The order of the levels of a one-electron model of Ni

In the continuum in three dimensions, H = −½∇² + V(r) in atomic units, with V(r) = −(1 + 27/(1 + 2.8(e^(1.4r) − 1)))/r. The parameters are round model values. A level's label starts with its number of radial nodes plus ℓ + 1. In what order do the bound levels come, as 28 spin-½ particles fill them, and how short a proof does each step have?

Bounds are rounded outwards (lower ones down, upper ones up), and each staircase's heights away from the curve that it bounds, sometimes with an extra margin. Gaps between levels come from the printed numbers.

At a fixed energy ε, w = √r times the radial function obeys w″ = Qw in the variable ln r, with Q = (ℓ + ½)² + 2r²(V − ε). By Sturm's theorem its zeros count the sector's levels below ε, and raising Q can only remove zeros. So a staircase above Q can prove that one level is below ε, and a staircase below Q that the next is above. The table lists consecutive levels from a validated integration, with the running number of states. It then gives the gap to the next level, between the middles of their intervals and relative to the lower one's binding energy, a separating ε, and the fewest steps found for the two staircases, with at most 60 each and round radii.

level | E between | states | gap | ε | steps
1s | −301.3 and −301.2 | 2 | 88% | −115 | 5 + 4
2s | −35.42 and −35.41 | 4 | 12% | – | none found
2p | −31.18 and −31.17 | 10 | 86% | −18 | 7 + 6
3s | −4.226 and −4.225 | 12 | 32% | −3.3 | 47 + 53
3p | −2.876 and −2.875 | 18 | 81% | −1.2 | 12 + 7
3d | −0.5413 and −0.5412 | 28 | 39% | −0.44 | 47 + 46
4s | −0.3302 and −0.3301 | 30 | 53% | −0.21 | 27 + 26
4p | −0.1563 and −0.1562 | 36 | 41% | −0.12 | 22 + 22
5s | −0.09168 and −0.09167 | 38 | – | – | –
In this model the 28 particles close the 3d shell, at least 0.211 below 4s.

Three of these pairs of staircases are written out below. On a step of height ±k², let a be k times its length in ln r. Then y = w′/w becomes k(y + k tanh a)/(k + y tanh a) for +k², and k(y − k tan a)/(k + y tan a) for −k². A finite first step starts w at y = k, and the last step adds a zero if it's entered with y < −k. A wall is an infinitely high step, which starts w at zero or ends the count. Each row gives the radius where a step ends, its height (proved in interval arithmetic), a, the new y and the zeros so far. The proof itself uses unrounded a and y.

For 2p < −18, Q = 2.25 − 2r + 36r² − 270r/(14e^(1.4r) − 9), and a staircase above Q must give at least one zero:
r | height | a | y | zeros
0.045 | 2.26 | – | 1.503 | 0
0.083 | 0.18 | 0.2597 | 0.8479 | 0
0.125 | −1 | 0.4095 | 0.3025 | 0
0.29 | −1.82 | 1.135 | −1.752 | 0
0.41 | 0.5 | 0.2449 | −3.908 | 0
0.69 | 11.31 | 1.751 | 7.897 | 1
∞ | wall | – | – | 1

For 3s > −18, Q = 0.25 − 2r + 36r² − 270r/(14e^(1.4r) − 9), and a staircase below Q must give at most two zeros:
r | height | a | y | zeros
0.0027 | 0.1 | – | 0.3162 | 0
0.0081 | −0.19 | 0.4789 | 0.06532 | 0
0.0165 | −0.61 | 0.5557 | −0.3990 | 0
0.032 | −1.31 | 0.7581 | −2.213 | 0
0.51 | −4.39 | 5.801 | −0.7191 | 2
∞ | 1.56 | – | k ≈ 1.249 | 2

For 3p < −1.2, Q = 2.25 − 2r + 2.4r² − 270r/(14e^(1.4r) − 9), and a staircase above Q must give at least two zeros:
r | height | a | y | zeros
0.038 | 2.26 | – | 1.503 | 0
0.065 | 0.4 | 0.3395 | 0.9622 | 0
0.092 | −0.64 | 0.2779 | 0.5464 | 0
0.12 | −1.5 | 0.3254 | 0.1158 | 0
0.16 | −2.24 | 0.4306 | −0.5520 | 0
0.31 | −3.08 | 1.161 | −16.61 | 0
0.67 | −4.77 | 1.683 | 0.04001 | 1
0.87 | −3.8 | 0.5092 | −1.036 | 1
1.1 | −2.32 | 0.3573 | −2.152 | 1
1.5 | 0.81 | 0.2791 | −5.456 | 1
2.75 | 13.76 | 2.248 | 4.170 | 2
∞ | wall | – | – | 2

For 3d > −1.2, Q = 6.25 − 2r + 2.4r² − 270r/(14e^(1.4r) − 9), and a staircase below Q must give no zeros:
r | height | a | y | zeros
0.14 | 1.31 | – | 1.145 | 0
0.21 | 0.14 | 0.1517 | 0.8222 | 0
0.285 | −0.62 | 0.2405 | 0.5009 | 0
0.82 | −1.2 | 1.158 | −0.9780 | 0
1.15 | −0.08 | 0.09566 | −1.504 | 0
2 | 2.03 | 0.7885 | −1.855 | 0
∞ | 9.4 | – | k ≈ 3.066 | 0

For 4p < −0.12, Q = 2.25 − 2r + 0.24r² − 270r/(14e^(1.4r) − 9), and a staircase above Q must give at least three zeros:
r | height | a | y | zeros
0.036 | 2.26 | – | 1.503 | 0
0.052 | 0.49 | 0.2574 | 1.090 | 0
0.068 | −0.17 | 0.1106 | 0.8072 | 0
0.082 | −0.75 | 0.1621 | 0.5775 | 0
0.099 | −1.21 | 0.2072 | 0.3118 | 0
0.12 | −1.72 | 0.2523 | −0.02475 | 0
0.145 | −2.27 | 0.2851 | −0.4686 | 0
0.18 | −2.83 | 0.3637 | −1.241 | 0
0.35 | −3.49 | 1.242 | 7.089 | 1
0.45 | −5.24 | 0.5753 | 1.863 | 1
0.76 | −5.62 | 1.242 | −1.541 | 1
1 | −5.16 | 0.6234 | −6.196 | 1
2 | −3.23 | 1.246 | 1.249 | 2
2.5 | −2.73 | 0.3687 | 0.4727 | 2
3.4 | −2.34 | 0.4704 | −0.2636 | 2
4.4 | −2.08 | 0.3718 | −0.8895 | 2
5.3 | −1.66 | 0.2398 | −1.449 | 2
6.3 | −0.84 | 0.1584 | −2.135 | 2
7.6 | 0.91 | 0.1790 | −3.256 | 2
9.6 | 5.17 | 0.5312 | −7.080 | 2
15 | 26.26 | 2.287 | 5.830 | 3
∞ | wall | – | – | 3

For 5s > −0.12, Q = 0.25 − 2r + 0.24r² − 270r/(14e^(1.4r) − 9), and a staircase below Q must give at most four zeros:
r | height | a | y | zeros
0.0016 | 0.16 | – | 0.4000 | 0
0.0038 | 0.04 | 0.1730 | 0.3234 | 0
0.0069 | −0.13 | 0.2151 | 0.2046 | 0
0.0105 | −0.32 | 0.2375 | 0.06220 | 0
0.0145 | −0.52 | 0.2328 | −0.1066 | 0
0.0195 | −0.77 | 0.2600 | −0.3513 | 0
0.025 | −1.03 | 0.2522 | −0.6728 | 0
0.033 | −1.39 | 0.3273 | −1.331 | 0
0.046 | −1.94 | 0.4626 | −3.870 | 0
0.1 | −3.75 | 1.504 | 1.137 | 1
0.13 | −4.51 | 0.5572 | −0.1393 | 1
0.16 | −5.14 | 0.4708 | −1.335 | 1
0.205 | −5.89 | 0.6015 | −4.820 | 1
1.1 | −7.78 | 4.686 | 1.713 | 3
1.45 | −6.94 | 0.7278 | −0.4011 | 3
3.1 | −6.16 | 1.886 | 4.823 | 4
5.2 | −4.43 | 1.089 | 0.1488 | 4
6.6 | −3.73 | 0.4604 | −0.7793 | 4
7.9 | −2.51 | 0.2848 | −1.452 | 4
9.5 | −0.58 | 0.1405 | −2.136 | 4
12 | 2.9 | 0.3978 | −2.838 | 4
∞ | 10.8 | – | k ≈ 3.286 | 4